Entropy of a four-state model with exclusions up to second neighbours on the square lattice

Each site of the infinite square lattice is in one of the states a, b, c, d. Nearest neighbours may not form the pairs ad, bc or cd, and diagonal neighbours may not form the pairs bb, bc, bd or cd, in either order. All allowed configurations have weight 1. Bound κ = lim Z^(1/N), where Z sums these weights on a rectangle of N sites with free boundaries. The entropy per site is ln κ.

Bounds are rounded outwards (lower ones down, upper ones up), and the gaps between them come from the printed numbers.

Let λₙ and μₙ be the growth factors of Z per row on an open strip and on a cylinder, with rows of n sites. Building Z column by column instead uses a matrix S that is symmetric, because the weights are mirror symmetric. Rayleigh's principle for S, with half of a strip as trial vector, gives κ^(n−m) ≥ λₙ/λₘ for odd m < n, and tr Sⁿ gives κⁿ ≤ μₙ for even n (Calkin–Wilf).

Each growth factor is the top eigenvalue of a transfer matrix T. Rows equivalent under spatial symmetry form one class, as do those joined by a slash, which continue alike. Entry (i, j) sums the weights of all rows of class j that can follow one of class i. Rows that are forbidden, or that nothing can follow, are left out.

Strip of 1, on a, b, c, d: T = [1 1 1 0; 1 1 0 1; 1 0 1 0; 0 1 0 1] has the characteristic factor x² − 3x + 1, so λ₁ = (3 + √5)/2 ≈ 2.6180.
Strip of 2, on aa, ab, ac/cc, bb, dd: T = [1 2 3 1 0; 1 1 0 0 0; 1 0 3 0 0; 1 0 0 0 0; 0 0 0 0 1] has the characteristic factor x⁴ − 5x³ + x² + 10x − 3, so λ₂ ≈ 4.2502. Closing it changes nothing, so μ₂ = λ₂.
Strip of 3, on aaa, aab, aac, aba, abb/bbb, aca/acc/cac/ccc, bab, bac, ddd: T = [1 2 2 1 3 5 1 2 0; 1 2 1 0 0 0 1 1 0; 1 1 2 0 0 5 0 1 0; 1 0 0 1 0 0 0 0 0; 1 0 0 0 0 0 0 0 0; 1 0 2 0 0 5 0 0 0; 1 2 0 0 0 0 1 0 0; 1 1 1 0 0 0 0 1 0; 0 0 0 0 0 0 0 0 1] has the characteristic factor x⁸ − 13x⁷ + 35x⁶ + 52x⁵ − 226x⁴ + 113x³ + 109x² − 48x − 15, so λ₃ ≈ 8.5143.
Cylinder of 3, on aaa, aab, aac/acc/ccc, abb/bbb, ddd: T = [1 3 7 4 0; 1 1 0 0 0; 1 0 7 0 0; 1 0 0 0 0; 0 0 0 0 1] has the characteristic factor x⁴ − 9x³ + x² + 53x − 28, so μ₃ ≈ 8.1266.
Strip of 4, on aaaa, aaab, aaac, aaba, aabb, aaca/aacc, abab, abac, abba/abbb/bbbb, acab/baac/bacc, acac/acca/accc/caac/cacc/cccc, baab, babb, bbac, dddd: T = [1 2 2 2 2 4 2 2 4 6 9 1 2 2 0; 1 2 1 1 1 2 1 0 0 3 0 1 1 0 0; 1 1 2 1 1 4 0 1 0 3 9 0 0 1 0; 1 1 1 1 0 0 1 1 0 0 0 0 0 0 0; 1 1 1 0 0 0 0 0 0 0 0 0 0 0 0; 1 1 2 0 0 4 0 0 0 3 9 0 0 0 0; 1 1 0 1 0 0 1 0 0 0 0 0 0 0 0; 1 0 1 1 0 0 0 1 0 0 0 0 0 0 0; 1 0 0 0 0 0 0 0 0 0 0 0 0 0 0; 1 1 1 0 0 2 0 0 0 3 0 0 0 0 0; 1 0 2 0 0 4 0 0 0 0 9 0 0 0 0; 1 2 0 0 0 0 0 0 0 0 0 1 0 0 0; 1 1 0 0 0 0 0 0 0 0 0 0 0 0 0; 1 0 1 0 0 0 0 0 0 0 0 0 0 0 0; 0 0 0 0 0 0 0 0 0 0 0 0 0 0 1], so λ₄ ≈ 16.931.
Cylinder of 4, on aaaa, aaab, aaac, aabb/abbb/bbbb, aacc/acac/accc/cccc, abab, abac, dddd: T = [1 4 4 9 11 2 4 0; 1 2 1 0 0 1 1 0; 1 1 4 0 11 0 1 0; 1 0 0 0 0 0 0 0; 1 0 4 0 11 0 0 0; 1 2 0 0 0 1 0 0; 1 1 1 0 0 0 1 0; 0 0 0 0 0 0 0 1] has the characteristic factor x⁷ − 20x⁶ + 45x⁵ + 311x⁴ − 719x³ − 44x² + 445x + 99, so μ₄ ≈ 16.209.

Each eigenvalue lies between a Rayleigh quotient and the largest ratio (Tv)ᵢ/vᵢ of a positive vector (Collatz–Wielandt), and what follows uses those enclosures unrounded, or the exact values. The table takes the best m, and gives the least gap so far in ln κ over the entropy, Δ ≈ 0.696 per site.
n | m | κ ≥ | κ ≤ | gap/Δ | time
2 | 1 | 1.6234 | 2.0617 | 34% | <0.01 s
3 | 1 | 1.8033 | – | 19% | <0.01 s
4 | 3 | 1.9885 | 2.0066 | 1.3% | <0.01 s
5 | 3 | 1.9960 | – | 0.76% | <0.01 s
6 | 5 | 2.0044 | 2.0055 | 0.079% | 0.03 s
7 | 5 | 2.00481 | – | 0.049% | 0.02 s
8 | 7 | 2.005332 | 2.005401 | 0.0049% | 0.9 s
9 | 7 | 2.005357 | – | 0.0032% | 1 s

The trial vector may also weight the states a, b, c, d along each side of the strip: (1, 0, 1, 0) lifts √(λ₃/λ₁) from 1.8033 to 2.0022, and (1, 0, 1, 1) lifts √(λ₅/λ₃) from 1.99606 to 2.00519.

Altogether 2.005357 ≤ κ ≤ 2.005401, so 0.695822 ≤ ln κ ≤ 0.695845. With activities exp(∓0.02) for state a, μ₈ gives κ ≤ 1.985156 and κ ≤ 2.026082. By convexity, with κ ≥ 2.005357, its share ρ of the sites obeys 0.5062 ≤ ρ ≤ 0.5141.